Weighted cluster bounds for the Hubbard model with exchange on the edge-centred cubic lattice at n = 1

Spin-½ electrons move on an infinite three-dimensional lattice with sites A, B, C and D in each cell. Each cell's bonds, with the far end's cell offset in brackets, are A–B, A–C, A–D, B–A(1,0,0), C–A(0,1,0), D–A(0,0,1). Coordination numbers are 6 for A, and 2 for B, C and D.

  H = Σ_bonds [−t T_ij + J S_i·S_j] + Σ_sites (U/2) q_i²,

with T_ij = Σ_σ (c†_iσ c_jσ + h.c.), q_i = n_i − 1 and S_i the spin at i. Here t = 1, J = 0.5 and U = 8. There is n = 1 electron per site, and e is the ground-state energy per site. How well do clusters of 2 to 9 sites bound e from below?

Bounds are rounded outwards (lower ones down, upper ones up), and levels are rounded down unless marked “about”. Unless stated otherwise, gaps and percentages come from the printed numbers.

Single bonds. Sharing each site's terms equally among its bonds writes H as a sum of two-site operators h.
  6 per cell (1 = A, 2 = B): h = −T_12 + 0.5 S_1·S_2 + (2/3) q_1² + 2 q_2². Its covalent and even ionic singlets form [[−0.375, −2], [−2, 8/3]]. With N = 0 to 4 electrons the lowest levels are 8/3, 4/3 − (1/3)√13 ≥ 0.1314, −1.3668, 4/3 − (1/3)√13 ≥ 0.1314 and 8/3.
The minima add, so e ≥ 6 × (−1.3668)/4 = −2.0502.

Upper bounds come from trial states. Uncorrelated sites, filled at random so as to minimize just the on-site terms, have energy 0. A Hartree–Fock state (local spins up to 0.48, a net spin of 0.25 per site) gives e ≤ −0.5200. Separate rods holding 5/6 of the bonds, in matrix-product states of bond dimension 120, give e ≤ −0.5200. A gap is the distance from a lower bound to −0.5200, relative to the energy 0.5200 gained over the uncorrelated sites.

Anderson's clusters. Averaging a ground state over the lattice's symmetries keeps its energy and gives equivalent terms equal means. The equivalent sites are B ~ C ~ D. So if a cluster operator h has the same total coefficient, for each type of term, as one cell of H, then 4e = ⟨h⟩, which is at least the lowest level λ of h over all sectors of particle number and Sᶻ. Particle–hole symmetry makes a chemical potential unnecessary. A cluster's means refer to the lowest state of h, or to a mixture if there are several. The table gives the lower bound on e when each total is shared equally, and when the shares are optimized. Sites are named by position, so B100 is site B of cell (1,0,0).
row | sites | shape | bonds | largest sector | equal weights | optimized | gap | seconds
(a) | A000 B000 C000 | path | 2 | 9 | −1.3225 | −1.3225 | 154% | <0.1
(b) | A000 B000 A100 | path | 2 | 9 | −1.1845 | −1.1845 | 128% | <0.1
(c) | A000 B000 C000 D000 | star | 3 | 36 | −1.0465 | −1.0465 | 101% | <0.1
(d) | A000 B000 C000 A010 | path | 3 | 36 | −1.3056 | −1.1241 | 116% | <0.1
(e) | B010 C100 A110 B110 C110 | star | 4 | 100 | −0.8920 | −0.8920 | 72% | <0.1
(f) | A000 B000 C000 A010 A100 | path | 4 | 100 | −1.1067 | −1.0286 | 98% | 0.1
(g) | B011 C101 D110 A111 B111 C111 | star | 5 | 400 | −0.7900 | −0.7900 | 52% | <0.1
(h) | A000 B000 C000 D000 A001 A010 | tree | 5 | 400 | −1.1585 | −0.8832 | 70% | 0.3
(i) | B011 C101 D110 A111 B111 C111 D111 | star | 6 | 1225 | −0.7163 | −0.7163 | 38% | 0.3
(j) | A000 B000 C000 A010 B010 A100 C100 A110 | 8-ring | 8 | 4900 | −0.9919 | −0.9919 | 91% | 1
(k) | A011 B011 C101 D110 A111 B111 C111 D111 | tree | 7 | 4900 | −0.8647 | −0.6401 | 23% | 9
(l) | A011 B011 C101 D110 A111 B111 C111 D111 A211 | tree | 8 | 15876 | −0.9438 | −0.6310 | 21% | 40
With equal weights (d), (f), (h), (j), (k) and (l) each lose to some smaller cluster. Optimized, (k) with 8 sites beats every equal-weight row. At equal size, optimized (k) beats (j) despite having fewer bonds.

Number the sites as listed, from 1. Row (d) has bonds 12 13 34. Its optimized weights round to
  h = −1.24 T_12 − 3 T_13 − 1.76 T_34 + 0.37 S_1·S_2 + 1.5 S_1·S_3 + 1.13 S_3·S_4 + 4.82 q_1² − 0.82 q_4² + 1.6 q_2² + 10.4 q_3².
With 0, 1, 2, … electrons the lowest levels are about 16.00, 4.07, −2.90, −4.487, −4.496, −4.487, −2.90, 4.07, 16.00. The proved minimum gives e ≥ −4.4962/4 ≥ −1.1241.

Row (f) has bonds 12 13 25 34. Its optimized weights round to
  h = −3.92(T_12 + T_13)/2 − 2.08(T_25 + T_34)/2 + 2.02(S_1·S_2 + S_1·S_3)/2 + 0.98(S_2·S_5 + S_3·S_4)/2 + 4.3 q_1² − 0.3(q_4² + q_5²)/2 + 12(q_2² + q_3²)/2.
The levels are about 16.00, 7.87, 0.72, −3.50, −4.115, −4.114, −4.115, −3.50, 0.72, 7.87, 16.00. The proved minimum gives e ≥ −4.1153/4 ≥ −1.0289. A separate certificate, not shown, has less rounded coefficients, and its own minimum over all particle numbers gives −1.0286.

Row (h) has bonds 12 13 14 36 45. Its optimized weights round to
  h = −0.88 T_12 − 3.46(T_13 + T_14)/2 − 1.66(T_36 + T_45)/2 + 1.65 S_1·S_2 + 2.31(S_1·S_3 + S_1·S_4)/2 − 0.96(S_3·S_6 + S_4·S_5)/2 + 3.97 q_1² + 0.03(q_5² + q_6²)/2 + 0.26 q_2² + 11.74(q_3² + q_4²)/2.
The levels are about 16.00, 8.36, 1.50, −2.74, −3.46, −3.524, −3.533, −3.524, −3.46, −2.74, 1.50, 8.36, 16.00. The proved minimum gives e ≥ −3.5326/4 ≥ −0.8832.

Row (k) has bonds 12 25 35 45 56 57 58. In its certificate, h is the sum over rows of the coefficient times the average of the operators.
operators | equal share | mean at equal shares (uncertified) | optimized coefficient, rounded
T_ij, total −6:
  T_12 | 1/7 | 1.20 | −1.29
  T_25 | 1/7 | 0.42 | −1.95
  T_35, T_45, T_56, T_57, T_58 | 5/7 | 0.64 | −2.76
q_i² on A, total 4:
  q_1² | 1/2 | 0.11 | 0
  q_5² | 1/2 | 0.23 | 4
q_i² on B, C and D, total 12:
  q_2² | 1/6 | 0.13 | 12.51
  q_3², q_4², q_6², q_7², q_8² | 5/6 | 0.05 | −0.51
S_i·S_j, total 3:
  S_1·S_2 | 1/7 | −0.62 | −0.64
  S_2·S_5 | 1/7 | −0.10 | −0.02
  S_3·S_5, S_4·S_5, S_5·S_6, S_5·S_7, S_5·S_8 | 5/7 | −0.25 | 3.66
The levels are about 16.00, 2.94, −1.84, −2.533, −2.561, −2.538, −2.561, −2.560, −2.561, −2.560, −2.561, −2.538, −2.561, −2.533, −1.84, 2.94, 16.00. The proved minimum gives e ≥ −2.5613/4 ≥ −0.6404. A separate certificate with less rounded coefficients gives −0.6401. Equal weights let ⟨T_12⟩ exceed ⟨T_25⟩ by 0.78, and the optimum brings both to about 0.50.

Reweighting (k) gains 0.2246, or 65% of its gap at equal weights. By the unrounded bounds of separate runs, reweighting only q_i² gives 54% of that gain, only S_i·S_j gives 37% and only T_ij gives 18%. Reweighting all but q_i² gives 39%, all but S_i·S_j gives 78% and all but T_ij gives 82%.

The gap 0.1201 of (k) splits among the terms of H by the difference of their uncertified means:
term | coefficient per site | mean in the bound | in the best trial state | part of the gap
T_ij | −1.5 | 0.5014 | 0.3846 | 0.175
q_i² on A | 1 | 0.1463 | 0.1135 | −0.033
q_i² on B, C and D | 3 | 0.0529 | 0.0419 | −0.033
S_i·S_j | 0.75 | −0.2574 | −0.2433 | 0.011

Result: −0.6310 ≤ e ≤ −0.5200, a gap of 21%. The lower bound comes from row (l), by a separate certificate that is not shown.